Bazley against Temple for masses 3/2, 1 and ∞ and charges −1, −1 and 4

In the 3D continuum (ħ = 1), three particles with masses 3/2, 1 and ∞ and charges −1, −1 and 4 have
H = p₁²/3 + p₂²/2 + 1/r₁₂ − 4/r₁₃ − 4/r₂₃.
E is the bottom of the spectrum, with particle 3 fixed.

Final and intermediate bounds are rounded outwards (lower ones down, upper ones up). Gaps come from the printed bounds.

1. Bazley's projection. Without 1/r₁₂ the ground state is exp(−6r₁₃ − 4r₂₃), at −12 − 8 = −20, and the next level is 6 higher. That alone gives E ≥ −20. The bare ground state has ⟨r₁₂⟩ = 3/12 + 3/8 − (3·6² + 7·6·4 + 3·4²)/(2·10³) = 0.463, so by Cauchy–Schwarz 1/r₁₂ is at least 1/0.463 times its projector. That lifts this one state and leaves the next level where it is.
E ≥ −20 + min(1/0.463, 6) = −8260/463 ≥ −17.841. It also shows that H's second level is at least −14.

2. Unscreened exponents. For ψ = exp(−6r₁₃ − 4r₂₃),
Hψ/ψ = −20 + 1/r₁₂.
1/r₁₃ has mean and standard deviation 6, and 1/r₂₃ has 4, independently. Particle 2's cloud has the potential 1/r − (4 + 1/r)e^(−8r), and ⟨1/r₁₂²⟩ = ∫k dk/((1 + k²/144)(1 + k²/64))².
⟨1/r₁₂⟩ = 6·4·(6² + 3·6·4 + 4²)/10³ = 2.976
⟨1/r₁₂²⟩ = 2·24²·52/20² − 8·24⁴·ln(6/4)/20³ ≈ 15.2364, so Var(1/r₁₂) ≈ 6.3798
⟨1/(r₁₂r₁₃)⟩ = 6²·4·14/10² = 20.16, so their covariance is about 2.304
⟨1/(r₁₂r₂₃)⟩ = 4²·6·16/10² = 15.36, so their covariance is about 3.456
H's mean is −20 + 2.976, or −17.024, so E ≤ −17.024. Its variance, about 6.3798, is at most 6.380.
Temple's inequality, mean − variance/(second level − mean), gives E ≥ −17.024 − 6.380/(17.024 − 14) ≥ −19.134.

3. Screened exponents. For ψ = exp(−5.8r₁₃ − 3.5r₂₃),
Hψ/ψ = −10403/600 − 2/(15r₁₃) − 0.5/r₂₃ + 1/r₁₂.
1/r₁₃ has mean and standard deviation 5.8, and 1/r₂₃ has 3.5, independently.
⟨1/r₁₂⟩ = 5.8·3.5·(5.8² + 3·5.8·3.5 + 3.5²)/9.3³ ≈ 2.695118
⟨1/r₁₂²⟩ = 2·20.3²·45.89/21.39² − 8·20.3⁴·ln(5.8/3.5)/21.39³ ≈ 12.54878, so Var(1/r₁₂) ≈ 5.28512
⟨1/(r₁₂r₁₃)⟩ = 5.8²·3.5·12.8/9.3² ≈ 17.42481, so their covariance is about 1.79313
⟨1/(r₁₂r₂₃)⟩ = 3.5²·5.8·15.1/9.3² ≈ 12.40438, so their covariance is about 2.97147
H's mean is −10403/600 − (2/15)·5.8 − 0.5·3.5 + 2.695118, between −17.167 and −17.166, so E ≤ −17.166. Its variance, about ((2/15)·5.8)² + (0.5·3.5)² + 5.28512 − (4/15)·1.79313 − 2.97147, is at most 5.497.
Temple's inequality gives E ≥ −17.167 − 5.497/(17.166 − 14) ≥ −18.904.

4. Retuned exponents, aimed at Temple's bound. For ψ = exp(−5.9r₁₃ − 3.7r₂₃),
Hψ/ψ = −11069/600 − 1/(15r₁₃) − 0.3/r₂₃ + 1/r₁₂.
1/r₁₃ has mean and standard deviation 5.9, and 1/r₂₃ has 3.7, independently.
⟨1/r₁₂⟩ = 5.9·3.7·(5.9² + 3·5.9·3.7 + 3.7²)/9.6³ ≈ 2.81259
⟨1/r₁₂²⟩ = 2·21.83²·48.5/21.12² − 8·21.83⁴·ln(5.9/3.7)/21.12³ ≈ 13.6431, so Var(1/r₁₂) ≈ 5.7324
⟨1/(r₁₂r₁₃)⟩ = 5.9²·3.7·13.3/9.6² ≈ 18.5872, so their covariance is about 1.9929
⟨1/(r₁₂r₂₃)⟩ = 3.7²·5.9·15.5/9.6² ≈ 13.5845, so their covariance is about 3.1779
H's mean is −11069/600 − (1/15)·5.9 − 0.3·3.7 + 2.81259, between −17.140 and −17.139, so E ≤ −17.139. Its variance, about ((1/15)·5.9)² + (0.3·3.7)² + 5.7324 − (2/15)·1.9929 − 0.6·3.1779, is at most 4.947.
Temple's inequality gives E ≥ −17.140 − 4.947/(17.139 − 14) ≥ −18.716.

Result: −17.841 ≤ E ≤ −17.166. Relative to the trial state's total binding, 17.166, the gaps are 16.5% (no repulsion), 3.9% (Bazley), 11.5% (Temple, unscreened exponents), 10.1% (Temple, screened exponents) and 9.0% (Temple, retuned exponents). A large basis gives −17.226 (uncertified), 0.615 above the lower bound and 0.06 below the upper. By Eckart's inequality, the ground state's weight in exp(−5.8r₁₃ − 3.5r₂₃) is at least (17.166 − 14)/(17.841 − 14) ≥ 0.82.

Second case. Three particles with masses 3/2, 1 and ∞ and charges −1/2, −1 and 4 have
H = p₁²/3 + p₂²/2 + 1/(2r₁₂) − 2/r₁₃ − 4/r₂₃.

1. Bazley's projection. Without 1/(2r₁₂) the ground state is exp(−3r₁₃ − 4r₂₃), at −3 − 8 = −11, and the next level is 9/4 higher. That alone gives E ≥ −11. The bare ground state has ⟨r₁₂⟩ = 3/6 + 3/8 − (3·3² + 7·3·4 + 3·4²)/(2·7³) ≤ 0.6433, so by Cauchy–Schwarz 1/(2r₁₂) is at least (1/2)/0.6433 times its projector.
E ≥ −11 + min((1/2)/0.6433, 9/4) ≥ −10.223. It also shows that H's second level is at least −8.75.

2. Unscreened exponents. For ψ = exp(−3r₁₃ − 4r₂₃),
Hψ/ψ = −11 + 1/(2r₁₂).
1/r₁₃ has mean and standard deviation 3, and 1/r₂₃ has 4, independently. Particle 2's cloud has the potential 1/r − (4 + 1/r)e^(−8r), and ⟨1/r₁₂²⟩ = ∫k dk/((1 + k²/36)(1 + k²/64))².
⟨1/r₁₂⟩ = 3·4·(3² + 3·3·4 + 4²)/7³ ≈ 2.13411
⟨1/r₁₂²⟩ = 2·12²·25/7² − 8·12⁴·ln(4/3)/7³ ≈ 7.80465, so Var(1/r₁₂) ≈ 3.2502
⟨1/(r₁₂r₁₃)⟩ = 3²·4·11/7² ≈ 8.08163, so their covariance is about 1.6793
⟨1/(r₁₂r₂₃)⟩ = 4²·3·10/7² ≈ 9.79592, so their covariance is about 1.2595
H's mean is −11 + (1/2)·2.13411, between −9.933 and −9.932, so E ≤ −9.932. Its variance, about (1/4)·3.2502, is at most 0.8126.
Temple's inequality, mean − variance/(second level − mean), gives E ≥ −9.933 − 0.8126/(9.932 − 8.75) ≥ −10.621.

3. Screened exponents. For ψ = exp(−2.6r₁₃ − 3.9r₂₃),
Hψ/ψ = −1183/120 − 4/(15r₁₃) − 0.1/r₂₃ + 1/(2r₁₂).
1/r₁₃ has mean and standard deviation 2.6, and 1/r₂₃ has 3.9, independently.
⟨1/r₁₂⟩ = 2.6·3.9·(2.6² + 3·2.6·3.9 + 3.9²)/6.5³ = 1.9344
⟨1/r₁₂²⟩ = 2·10.14²·21.97/8.45² − 8·10.14⁴·ln(3.9/2.6)/8.45³ ≈ 6.43738, so Var(1/r₁₂) ≈ 2.6955
⟨1/(r₁₂r₁₃)⟩ = 2.6²·3.9·10.4/6.5² = 6.4896, so their covariance is about 1.4602
⟨1/(r₁₂r₂₃)⟩ = 3.9²·2.6·9.1/6.5² = 8.5176, so their covariance is about 0.97344
H's mean is −1183/120 − (4/15)·2.6 − 0.1·3.9 + (1/2)·1.9344, between −9.975 and −9.974, so E ≤ −9.974. Its variance, about ((4/15)·2.6)² + (0.1·3.9)² + (1/4)·2.6955 − (4/15)·1.4602 − 0.1·0.97344, is at most 0.8200.
Temple's inequality gives E ≥ −9.975 − 0.8200/(9.974 − 8.75) ≥ −10.645.

4. Retuned exponents, aimed at Temple's bound. For ψ = exp(−2.8r₁₃ − 3.96r₂₃),
Hψ/ψ = −39203/3750 − 2/(15r₁₃) − 0.04/r₂₃ + 1/(2r₁₂).
1/r₁₃ has mean and standard deviation 2.8, and 1/r₂₃ has 3.96, independently.
⟨1/r₁₂⟩ = 2.8·3.96·(2.8² + 3·2.8·3.96 + 3.96²)/6.76³ ≈ 2.03822
⟨1/r₁₂²⟩ = 2·11.088²·23.5216/7.8416² − 8·11.088⁴·ln(3.96/2.8)/7.8416³ ≈ 7.13191, so Var(1/r₁₂) ≈ 2.9776
⟨1/(r₁₂r₁₃)⟩ = 2.8²·3.96·10.72/6.76² ≈ 7.28304, so their covariance is about 1.5760
⟨1/(r₁₂r₂₃)⟩ = 3.96²·2.8·9.56/6.76² ≈ 9.18571, so their covariance is about 1.1144
H's mean is −39203/3750 − (2/15)·2.8 − 0.04·3.96 + (1/2)·2.03822, between −9.967 and −9.966, so E ≤ −9.966. Its variance, about ((2/15)·2.8)² + (0.04·3.96)² + (1/4)·2.9776 − (2/15)·1.5760 − 0.04·1.1144, is at most 0.6542.
Temple's inequality gives E ≥ −9.967 − 0.6542/(9.966 − 8.75) ≥ −10.505.

Result: −10.223 ≤ E ≤ −9.974. Relative to the trial state's total binding, 9.974, the gaps are 10.3% (no repulsion), 2.5% (Bazley), 6.5% (Temple, unscreened exponents), 6.7% (Temple, screened exponents) and 5.3% (Temple, retuned exponents). A large basis gives −9.991 (uncertified). By Eckart's inequality, the ground state's weight in exp(−2.6r₁₃ − 3.9r₂₃) is at least (9.974 − 8.75)/(10.223 − 8.75) ≥ 0.83.